Does a stack of four dielectric layers reflect at every angle up to 90°?

An infinite stack of period 1 has thicknesses d = 0.3, 0.2, 0.1 and 0.4 and permittivities ε = 8, 2.5, 2 and 20. Let ν be the period over the vacuum wavelength, and λ = (2πν)². Light that has angle θ in vacuum obeys −(p u′)′ = λ w u, with p = 1 and w = ε − sin²θ for TE waves, or p = 1/ε and w = 1 − sin²θ/ε for TM waves. The first gap runs from ν₁ to ν₂. Is any frequency in it for both polarizations and all θ ≤ 90°?

Bounds are rounded outwards (lower ones down, upper ones up). Percentages come from the printed numbers.

As θ grows w falls, so by min–max every edge rises, and only ν₂ at 0° and ν₁ at 90° matter. At 0° the two polarizations have the same bands, so start there with TE. The edges are the two lowest antiperiodic eigenvalues λⱼ = 1/xⱼ, and by Hadamard's theorem the period's transfer matrix has (2 + tr T)/4 = Π(1 − λxⱼ). A layer with r = d/p, m = wd and φ² = λrm multiplies (u, pu′) by [[cos φ, r sin φ/φ], [−λm sin φ/φ, cos φ]]. The running product T is a power series with exact rational coefficients, shown here cut short and rounded:

through layer | r | m | T₁₁ | T₁₂ | T₂₁ | T₂₂
1 | 0.3 | 2.4 | 1 − 0.36λ + 0.0216λ² | 0.3 − 0.036λ | −2.4λ + 0.288λ² | 1 − 0.36λ + 0.0216λ²
2 | 0.2 | 0.5 | 1 − 0.89λ + 0.10562λ² | 0.5 − 0.12633λ | −2.9λ + 0.59633λ² | 1 − 0.56λ + 0.060517λ²
3 | 0.1 | 0.2 | 1 − 1.19λ + 0.17513λ² | 0.6 − 0.18767λ | −3.1λ + 0.804λ² | 1 − 0.67λ + 0.091733λ²
4 | 0.4 | 8 | 1 − 4.03λ + 3.4887λ² | 1 − 1.629λ | −11.1λ + 19.551λ² | 1 − 7.07λ + 5.6517λ²

The full, unrounded product has
(2 + tr T)/4 ≈ 1 − 2.775 λ + 2.28512 λ² − 0.742887 λ³ + 0.128384 λ⁴ − 0.0137456 λ⁵ + …

The xⱼ are the Green's operator's eigenvalues, all positive, and Newton's identities give its traces sₙ = Σ xⱼⁿ:
s₁ = Σr Σm/4 = 1×11.1/4 = 2.775
s₂ ≈ 2.775 s₁ − 2.28512 × 2 ≈ 3.13039
s₃ ≈ 2.775 s₂ − 2.28512 s₁ + 0.742887 × 3 ≈ 4.57429
s₄ ≈ 2.775 s₃ − 2.28512 s₂ + 0.742887 s₁ − 0.128384 × 4 ≈ 7.08831
s₅ ≈ 2.775 s₄ − 2.28512 s₃ + 0.742887 s₂ − 0.128384 s₁ + 0.0137456 × 5 ≈ 11.2552

Since x₁ ≤ s₁, ν₁ ≥ 0.0955 (Lyapunov, Krein). The ratio sₙ/sₙ₋₁ bounds x₁ from below, being a weighted mean of the xⱼ. Likewise the roots of (s₃ − xs₂)(s₅ − xs₄) = (s₄ − xs₃)² are Ritz values, and bound x₁ and x₂ from below. From these s₂ to s₅, x² − 2.2206x + 0.98053 ≈ 0, so x₁ ≥ 1.6125 and x₂ ≥ 0.608. Each leaves less of s₅ for the other: x₁⁵ + x₂⁵ ≤ s₅, with x₂ ≤ x₁, gives x₁ ≤ 1.6205 and x₂ ≤ 0.813. The exact traces confirm all four. Without rounding, in terms of ν = 1/(2π√x), and ending at other traces, against a true gap of about 0.065962 (uncertified, from the roots of 2 + tr T):

last trace | ν₁ | ν₂ | share of the gap proved
1 | ≥ 0.0955 | ≥ 0.135 | none
2 | [0.119, 0.150] | ≥ 0.142 | none
3 | [0.1235, 0.1317] | ≥ 0.149 | 26.2%
4 | [0.1246, 0.1271] | [0.159, 0.302] | 48.4%
5 | [0.12502, 0.12534] | [0.176, 0.205] | 76.8%
6 | [0.125107, 0.125132] | [0.1874, 0.1932] | 94.4%
7 | [0.1251143, 0.1251162] | [0.1903, 0.1915] | 98.8%
8 | [0.1251148, 0.1251151] | [0.19095, 0.19114] | 99.8%
9 | [0.1251149, 0.1251150] | [0.191053, 0.191089] | 99.96%

For TM at 90°:

through layer | r | m | T₁₁ | T₁₂ | T₂₁ | T₂₂
1 | 2.4 | 0.2625 | 1 − 0.315λ + 0.0165375λ² | 2.4 − 0.252λ | −0.2625λ + 0.0275625λ² | 1 − 0.315λ + 0.0165375λ²
2 | 0.5 | 0.12 | 1 − 0.47625λ + 0.041231λ² | 2.9 − 0.4865λ | −0.3825λ + 0.0744375λ² | 1 − 0.633λ + 0.0592575λ²
3 | 0.2 | 0.05 | 1 − 0.55775λ + 0.058632λ² | 3.1 − 0.62793λ | −0.4325λ + 0.10025λ² | 1 − 0.783λ + 0.086993λ²
4 | 8 | 0.38 | 1 − 5.5378λ + 3.8465λ² | 11.1 − 15.657λ | −0.8125λ + 1.1621λ² | 1 − 3.481λ + 2.4977λ²

The full, unrounded product has
(2 + tr T)/4 ≈ 1 − 2.2546875 λ + 1.58605 λ² − 0.443569 λ³ + 0.0662097 λ⁴ − 0.00613426 λ⁵ + …

s₁ = Σr Σm/4 = 11.1×0.8125/4 = 2.2546875
s₂ ≈ 2.2546875 s₁ − 1.58605 × 2 ≈ 1.91152
s₃ ≈ 2.2546875 s₂ − 1.58605 s₁ + 0.443569 × 3 ≈ 2.06454
s₄ ≈ 2.2546875 s₃ − 1.58605 s₂ + 0.443569 s₁ − 0.0662097 × 4 ≈ 2.35840
s₅ ≈ 2.2546875 s₄ − 1.58605 s₃ + 0.443569 s₂ − 0.0662097 s₁ + 0.00613426 × 5 ≈ 2.77227

From these s₂ to s₅, x² − 1.7503x + 0.65667 ≈ 0, so x₁ ≥ 1.2056 and x₂ ≥ 0.544. Then x₁ ≤ 1.2220 and x₂ ≤ 0.743. The exact traces confirm all four. Without rounding, in terms of ν = 1/(2π√x), and ending at other traces, against a true gap of about 0.054665:

last trace | ν₁ | ν₂ | share of the gap proved
1 | ≥ 0.105 | ≥ 0.149 | none
2 | [0.135, 0.173] | ≥ 0.160 | none
3 | [0.141, 0.154] | ≥ 0.165 | 20.1%
4 | [0.1429, 0.1480] | [0.171, 0.346] | 42.1%
5 | [0.14397, 0.14495] | [0.184, 0.216] | 71.4%
6 | [0.144261, 0.144356] | [0.1954, 0.2013] | 93.4%
7 | [0.1442922, 0.1443000] | [0.19836, 0.19932] | 98.9%
8 | [0.1442948, 0.1442955] | [0.19886, 0.19902] | 99.8%
9 | [0.1442950, 0.1442952] | [0.198944, 0.198969] | 99.97%

So ν₁ at 90° lies in [0.1442950, 0.1442952] for TM, and nine traces likewise put it in [0.12915, 0.12916] for TE, against [0.191053, 0.191089] for ν₂ at 0°. Hence 0.1442952 < ν < 0.191053 is in the gap throughout, which is 71% of the gap proved at 0°.